An acceptor in a spherical valence band without spin–orbit coupling

The Luttinger parameters are γ₁ = 1 and γ₂ = γ₃ = −0.1. With spin-1 matrices J, in effective atomic units, H = 0.3p² + 0.3(p·J)² − 1/r. Enclose E, the second level with total angular momentum F = 1 and even parity, in the 3D continuum.

Bounds are rounded outwards (lower ones down, upper ones up), and each ε up to which W ≥ 0 is proved is rounded down. Gaps and percentages come from the printed numbers.

The bands' inverse masses are 1.2 and 0.6. The kinetic energy is ½p·Gp for a 9×9 matrix G, whose symmetric choice has eigenvalues 0, 0.9 (×5) and 1.5 (×3). The momenta commute, so 0.3iε_abc J_c can be added to G_ab for free, which makes them 0.6 (×6) and 1.8 (×3).

The kinetic energy is at least 0.3p², and the sector's second Coulomb level has n = 2, so E ≥ −1/(2·0.6·2²) ≥ −0.2084.

To prove E ≥ ε, show that H − ε has at most one negative eigenvalue. For a share t of the kinetic energy, write H − ε = [t(p² + λ²)/2 − 1/r] + W. The bracket is diagonal in the Sturmians, which are Coulomb functions with the common exponent λ and ⟨1/r⟩ = 1. Its entries are tλn − 1, with n = radial nodes + ℓ + 1, so only the first few are negative. W is a sum of squares ‖Xψ‖². Projecting each Xψ on a few Sturmians can only lower it, and leaves a finite matrix (Bazley–Fox).

Take t = 0.59, λ = 0.72 and ε = −0.153, so that W = ½p·(G − 0.59)p + 0.000072. Drop the last term, which is positive. Let c₁ to c₁₀ be ψ's coefficients on (nℓ) = 1s, 2s, 3s, 3d, 4s, 4d, 5s, 5d, 6s, 6d. The bracket is nonnegative on all others, and on these it gives
  −0.5752c₁² − 0.1504c₂² + 0.2744c₃² + 0.2744c₄² + 0.6992c₅² + 0.6992c₆² + 1.124c₇² + 1.124c₈² + 1.5488c₉² + 1.5488c₁₀².
Projected on n ≤ 5, the term in p·(G − t)p adds
  0.1434(c₁ + (31√2/68)c₂ − (3√3/34)c₃ − 1.167c₄ − (4/17)c₅ − 0.6352c₆ − (5√5/34)c₇ − 0.4244c₈ − (5√6/68)c₉ − 0.2079c₁₀)²
  + 0.2019(c₂ + (25√6/93)c₃ + 0.1436c₄ − (8√2/31)c₅ − 0.9852c₆ − (5√10/31)c₇ − 0.6583c₈ − (5√3/31)c₉ − 0.3225c₁₀)²
  + 0.2381(c₃ + (4√5/41)c₄ + (3√3/10)c₅ + (6√30/205)c₆ − (√15/5)c₇ − (4√105/41)c₈ − (3√2/10)c₉ − 0.4898c₁₀)²
  + 0.01589(c₄ + 0.3759c₆ − 0.08653c₈ − 0.04239c₁₀)²
  + 0.2214(c₅ + (4√10/41)c₆ − (√6/3)c₉ − 0.9425c₁₀)²
  + 0.01726(c₆ + 0.3504c₈ − 0.1128c₁₀)²
  + 0.01404(c₈ + (√6/4)c₁₀)²
  + 0.007990(c₁₀)².
The sum has the diagonal −0.432, 0.111, 0.603, 0.501, 1.02, 1.00, 1.33, 1.49, 1.76, 1.84. Eliminating c₁₀ down to c₁ gives the pivots 1.84, 1.73, 1.46, 1.28, 0.982, 0.936, 0.491, 0.476, 0.0024, −1.31. With only one negative pivot, E ≥ −0.153.

Now every square is projected on n ≤ N + 1. The upper bound is Rayleigh–Ritz's on n ≤ N, with its own λ, and both are checked in interval arithmetic.
N | functions | λ | t | lower | upper | gap/binding | seconds, given λ
2 | 2 | 0.75 | 0.58 | −0.164 | −0.125 | 0.27 | 0.1
3 | 4 | 0.7 | 0.59 | −0.158 | −0.133 | 0.17 | 0.1
5 | 8 | 0.7 | 0.59 | −0.1496 | −0.1452 | 0.030 | 0.1
7 | 12 | 0.7 | 0.59 | −0.1477 | −0.14606 | 0.011 | 0.2
10 | 18 | 0.7 | 0.59 | −0.14686 | −0.146274 | 0.0040 | 0.1
14 | 26 | 0.7 | 0.59 | −0.14654 | −0.146300 | 0.0016 | 0.2
20 | 38 | 0.7 | 0.59 | −0.146393 | −0.1463054 | 6.0e-4 | 0.2
28 | 54 | 0.7 | 0.59 | −0.146341 | −0.1463070 | 2.3e-4 | 0.3
40 | 78 | 0.7 | 0.59 | −0.146320 | −0.1463073 | 8.7e-5 | 0.3
56 | 110 | 0.7 | 0.59 | −0.1463119 | −0.1463073 | 3.1e-5 | 0.5
80 | 158 | 0.7 | 0.59 | −0.1463090 | −0.1463073 | 1.2e-5 | 1
The binding energy obeys 0.1463073 ≤ −E ≤ 0.1463090, and relative gaps use its lower end. The earlier lower bounds fall short of the best upper one by 42% (heaviest mass) and 4.6% (the worked projection).

At N = 80 and λ = 0.7, a small t leaves more Sturmians with tλn < 1, and a large t makes W ≥ 0 fail sooner:
t | 1/(tλ) | W ≥ 0 is proved up to ε = | lower
0.06 | 23.8 | −0.0147 | −0.146380
0.1 | 14.3 | −0.0245 | −0.146340
0.3 | 4.76 | −0.0735 | −0.1463143
0.59 | 2.42 | −0.1446 | −0.1463090

The best Ritz function's moments (uncertified) are ⟨1/r⟩ ≈ 0.293, ⟨r⟩ ≈ 5.04 and ⟨p²⟩ ≈ 0.400. The weights of ℓ = 0 and 2 are 0.9368 and 0.0632.

Other levels, bounded the same way:
sector | level | lower | upper | level − E ≥ | ≤
F = 2, odd | 1 | −0.14828 | −0.14826 | −0.00198 | −0.00195
F = 3, even | 1 | −0.06905 | −0.06904 | 0.07725 | 0.07727
F = 1, even | 1 | −0.54970 | −0.54968 | −0.40340 | −0.40337

Varying a factor on γ₂ and γ₃:
factor | binding at least | at most
0.3 | 0.12640 | 0.12641
0.6 | 0.13133 | 0.13135
0.9 | 0.14139 | 0.14140
1 | 0.14630 | 0.14631